Local-energy lower bounds in the S sector of a bulk D⁻ centre with masses 1.5 : 1

Particles 1 and 2 are electrons from different bands, with masses 1.5 and 1, and 3 is a fixed donor. They move in a continuous medium with parabolic bands and 1/r potentials. With ħ = e²/ε = 1,
H = p₁²/3 + p₂²/2 − 1/r₁ − 1/r₂ + 1/r₁₂,
where r₁ and r₂ are measured from particle 3.
The S sector has L = 0 and even parity. Its continuum starts at E∞ = −0.75, the 1s energy of the neutral donor (1, 3). Bound the bottom E₁ of its spectrum from below without knowing any higher level, with gaps relative to |E∞|.

Bounds are rounded outwards (lower ones down, upper ones up). Gaps come from the printed numbers, as does the final percentage, which is rounded up.

Barta's inequality. Take φ = exp(−S), which needn't be normalizable. Writing ψ = φf gives ⟨H⟩ = ∫ |φ|² Σᵢ|∇ᵢf|²/(2mᵢ) + ⟨Hφ/φ⟩, so E₁ is at least the infimum of the local energy Hφ/φ = V + Σᵢ(ΔᵢS − |∇ᵢS|²)/(2mᵢ). The poles of the potential V cancel if S's slope in each distance is exactly that pair's reduced mass times its attraction, here 1.5 × 1, 1 × 1 and −0.6 × 1. That gives S₀ = 1.5r₁ + r₂ − 0.6r₁₂ and, with θᵢ the angle at particle i,
Hφ/φ = −1.55 + 0.6 cos θ₁ + 0.6 cos θ₂.
This is least on a straight line, since a stationary triangle would need all three cosines' coefficients to share a strict sign. With particle 1, 2 or 3 in the middle it is −1.55, −1.55 or −0.35, so E₁ ≥ −1.55. Dropping the repulsion gives −1.25, which is better. From above, 126 Hylleraas terms reach only −0.749938, so the bound is E₁ ≤ E∞ ≤ −0.750000.

Cubic corrections. Take S = S₀ + P/(ℓ² + r₁² + r₂²) with ℓ = 2, where the cubic P leaves those slopes unchanged wherever two particles meet. Hφ/φ is concave in P, so the best P solves a convex problem. Its terms were dropped one at a time, always the one least missed on a sample of triangles. The table admits them in the reverse order, and gives the best bound so far:
term added | E₁ ≥ | gap/|E∞|
r₁₂² | −1.55 | 1.1
r₂(r₁² − r₁₂²) | −1.55 | 1.1
r₁(r₂² − r₁₂²) | −1.31 | 0.75
r₁³ | −1.254 | 0.67
r₂³ | −1.058 | 0.41
r₁₂³ | −1.047 | 0.40
[r₁r₂(r₁ + r₂ − r₁₂) + r₁₂(r₁² + r₂²)/2] | −0.941 | 0.25
r₂² | −0.936 | 0.25
r₁² | −0.907 | 0.21
r₁₂(r₁² − r₂²) | −0.907 | 0.21
With all the terms, ℓ = 0.3 gives −1.022, ℓ = 0.8 gives −0.965, ℓ = 4 gives −0.934 and ℓ = 10 gives −1.115.

Certificates. Clearing denominators turns Hφ/φ − E into a polynomial of degree 11, and its Bernstein coefficients are checked to be nonnegative on boxes of size and shape that cover all triangles, however large. With P's coefficients rounded, which can cost a little,
P = 0.61r₁₂² − 0.22r₁(r₂² − r₁₂²) − 0.3r₂(r₁² − r₁₂²) proves E₁ ≥ −1.311;
P = 0.59r₁₂² − 0.43r₁³ − 0.37r₂³ − 0.13r₁(r₂² − r₁₂²) − 0.17r₂(r₁² − r₁₂²) proves E₁ ≥ −1.062;
P = 0.85r₁² + 0.8r₂² + 0.25r₁₂² − 0.83r₁³ − 0.77r₂³ − 0.27r₁₂³ − 0.43r₁(r₂² − r₁₂²) − 0.54r₂(r₁² − r₁₂²) + 0.53[r₁r₂(r₁ + r₂ − r₁₂) + r₁₂(r₁² + r₂²)/2] proves E₁ ≥ −0.913. On a few triangles, the local energy of S₀ compares as follows with that for the last P, whose three parts use the unrounded slopes:
r₁, r₂, r₁₂ | Hφ/φ for S₀ | S's three slopes | V | terms linear in S | quadratic term | Hφ/φ
0.7, 1.4, 1.4 | −0.88 | 1.51, 0.804, −0.259 | −1.43 | 1.54 | −0.90 | −0.79
0.7, 1.4, 2.1 | −0.35 | 1.59, 0.946, −0.283 | −1.6667 | 1.7984 | −0.7867 | −0.6550
0.7, 3.5, 2.8 | −1.55 | 1.54, 0.254, −0.0387 | −1.36 | 1.50 | −0.85 | −0.71
0.7, 3.5, 4.2 | −0.35 | 1.60, 0.376, −0.105 | −1.48 | 1.55 | −0.78 | −0.71
1.4, 0.7, 0.7 | −1.55 | 1.18, 1.02, −0.374 | −0.71 | 1.07 | −1.19 | −0.83
2.1, 2.8, 3.5 | −0.71 | 1.19, 0.538, −0.0546 | −0.55 | 0.33 | −0.57 | −0.79
2.8, 3.5, 0.7 | −1.55 | 1.22, 0.519, −0.417 | 0.7857 | −0.5251 | −0.8952 | −0.6346
3.5, 1.4, 2.8 | −1.18 | 0.686, 1.05, −0.112 | −0.64 | 0.74 | −0.71 | −0.61

What holds the cubic bound down at ℓ = 2. The dual optimum (uncertified) is a distribution over the triangles where Hφ/φ is least. Each row merges nearby triangles and shows the heaviest:
weight | r₁, r₂, r₁₂
56% | 1.33, 1.99, 2.89
21% | infinitely large, as 1.00 : 1.00 : ≈ 0 (flat)
9% | ≈ 0, 1.67, 1.67 (flat)
6% | 0.730, 0.730, ≈ 0 (flat)
4% | 1.45, ≈ 0, 1.45 (flat)
3% | infinitely large, as 1.00 : ≈ 0 : 1.00 (flat)
1% | all others

Higher degrees. Take S = S₀ + P/(ℓ² + r₁² + r₂²)ⁿ, with P of degree 2n + 1 and ℓ from a coarse scan:
n | coefficients | ℓ | E₁ ≥ | gap/|E∞| | seconds
1 | 10 | 2 | −0.907 | 0.21 | 0.6
2 | 40 | 2 | −0.7611 | 0.015 | 6
3 | 98 | 3 | −0.75016 | 2.1e-4 | 50
So −0.75016 ≤ E₁ ≤ −0.750000. That doesn't decide whether electron 2 binds, but any binding is under 0.022% of |E∞|.